A lower bound from overlapping impurity models for an open chain of 8 sites in the attractive Hubbard model

The eight sites have one orbital each, and the seven bonds are 1–2–…–8. The Hamiltonian is H = −t Σ hᵢⱼ + U Σ nᵢ↑nᵢ↓, where hᵢⱼ = Σσ (c†ᵢσ cⱼσ + h.c.) hops along a bond. Here t = 1 and U = −2, so energies are in units of t.

We bound E₀, the lowest energy of this finite lattice model with six electrons, by writing H as small impurity models plus free electrons.

Bounds are rounded outwards (lower ones down, upper ones up, after a tiny safety margin that can shift even round values). Gaps and their percentages come from the printed numbers.

The one-electron levels are ±1.879, ±1.532, ±1 and ±0.347, so six free electrons close a shell below a gap of 0.653. The best determinant found gives −11.272 and a Lanczos vector of spin 0 over 3136 determinants gives E₀ ≤ −11.768. The difference, 0.496, serves as the correlation energy.

Let P be the spin-summed density matrix of free electrons at a temperature τ. For τ = 1, the best of seven tried for single sites, the chemical potential is −0.72 and the occupations, each rounded from its full value, are 1.52, 1.38, 1.14, 0.81, 0.51, 0.30, 0.19 and 0.14. In P, site i is tied to just one other orbital, its bath fᵢ ∝ Σ Pᵢⱼcⱼ over j ≠ i. Since −2n↑n↓ = −(n − 1)² − (n − 1), we take from H, for each site, the two-orbital piece −(nᵢ − 1)² − vΣσ(c†ᵢσfᵢσ + h.c.) + a(nᵢ − 1) + b(Σσ f†ᵢσfᵢσ − 1), with fᵢ normalized. What remains has no interaction, and the lowest energies of all the parts add up to a lower bound, although the fᵢ overlap. A piece's lowest energy is taken over all electron numbers. Below, fᵢ is row i of 100P, rounded and without its smallest entries, for the first of the equivalent sites; v, a and b are tuned; and the slack is the piece's mean in the symmetry-averaged trial state less its bound.

sites | fᵢ ∝ | v | a | b | energy ≥ | slack
1, 8 | 40c₂ + 5c₃ − 2c₄ | 0.53 | 0.54 | 0.23 | −1.7701 | 0.037
2, 7 | 40c₁ + 38c₃ + 5c₄ − 2c₅ | 0.61 | 0.41 | 0.4 | −1.8186 | 0.060
3, 6 | 38c₂ + 38c₄ + 5c₁ + 5c₅ − 2c₆ | 0.66 | 0.52 | 0.41 | −1.9301 | 0.054
4, 5 | 38c₃ + 38c₅ + 5c₂ + 5c₆ − 2c₁ − 2c₇ | 0.51 | 0.33 | 0.3 | −1.6370 | 0.077

The 8 pieces add up to at least −14.3116. H's one-body matrix less theirs has eigenvalues e = −1.35454, −1.05973, −0.74874, −0.74622, −0.74442, −0.71640, −0.66579 and −0.24416, and the remainder is Σ e(n − 1) over those orbitals, plus (U/2)(6 − 8) = 2. With 6 electrons Σ e(n − 1) is at least −0.047, so E₀ ≥ 2 − 0.047 − 14.3116 = −12.3586. The 8 pieces' slacks add up to 0.456, which is 77% of the 0.5906 between this and the upper bound. The pieces take so much hopping that the gap at the Fermi level shrinks from 0.653 to almost nothing in the remainder.

With P unrounded, τ sets how far the baths reach. A piece can also be a bond with its baths (orthogonalized to it and each other), any one-body terms and tuned shares of U. Each bound is found and verified in about 0.1 s for sites and 0.4 s for bonds, and gaps are shares of the correlation energy.

τ | neighbours' share of Σ Pᵢⱼ², i ≠ j | E₀ ≥ from 8 sites | gap | E₀ ≥ from 7 bonds | gap
0.1 | 79% | −12.611 | 170% | −11.969 | 41%
0.2 | 85% | −12.436 | 135% | −11.974 | 42%
0.3 | 89% | −12.363 | 120% | −11.967 | 40%
0.5 | 94% | −12.326 | 113% | −11.924 | 31%
0.7 | 97% | −12.313 | 110% | −11.901 | 27%
1 | 98% | −12.306 | 108% | −11.910 | 29%
2 | 99.6% | −12.334 | 114% | −11.950 | 37%

At τ = 0.7, the 6 connected triples with their baths (up to six orbitals, 6.9 s) give E₀ ≥ −11.795, a gap of 5.4%. Without baths, the bounds and gaps are −14.824 (616%) for sites, −13.393 (328%) for bonds, −12.257 (99%) for triples and −11.927 (32%) for connected sets of four. At best, −11.795 ≤ E₀ ≤ −11.768. At other U, the best of those temperatures give:

U | best determinant | E₀ ≤ | τ | E₀ ≥ from sites | gap | τ | E₀ ≥ from bonds | gap
−0.5 | −9.4101 | −9.4426 | 0.1 | −9.5002 | 177% | 0.1 | −9.4572 | 45%
−1 | −10.008 | −10.138 | 0.1 | −10.364 | 174% | 0.1 | −10.191 | 41%
−4 | −14.930 | −15.916 | 2 | −16.640 | 73% | 1 | −16.074 | 16%
−8 | −25.491 | −26.236 | 2 | −26.834 | 80% | 2 | −26.324 | 12%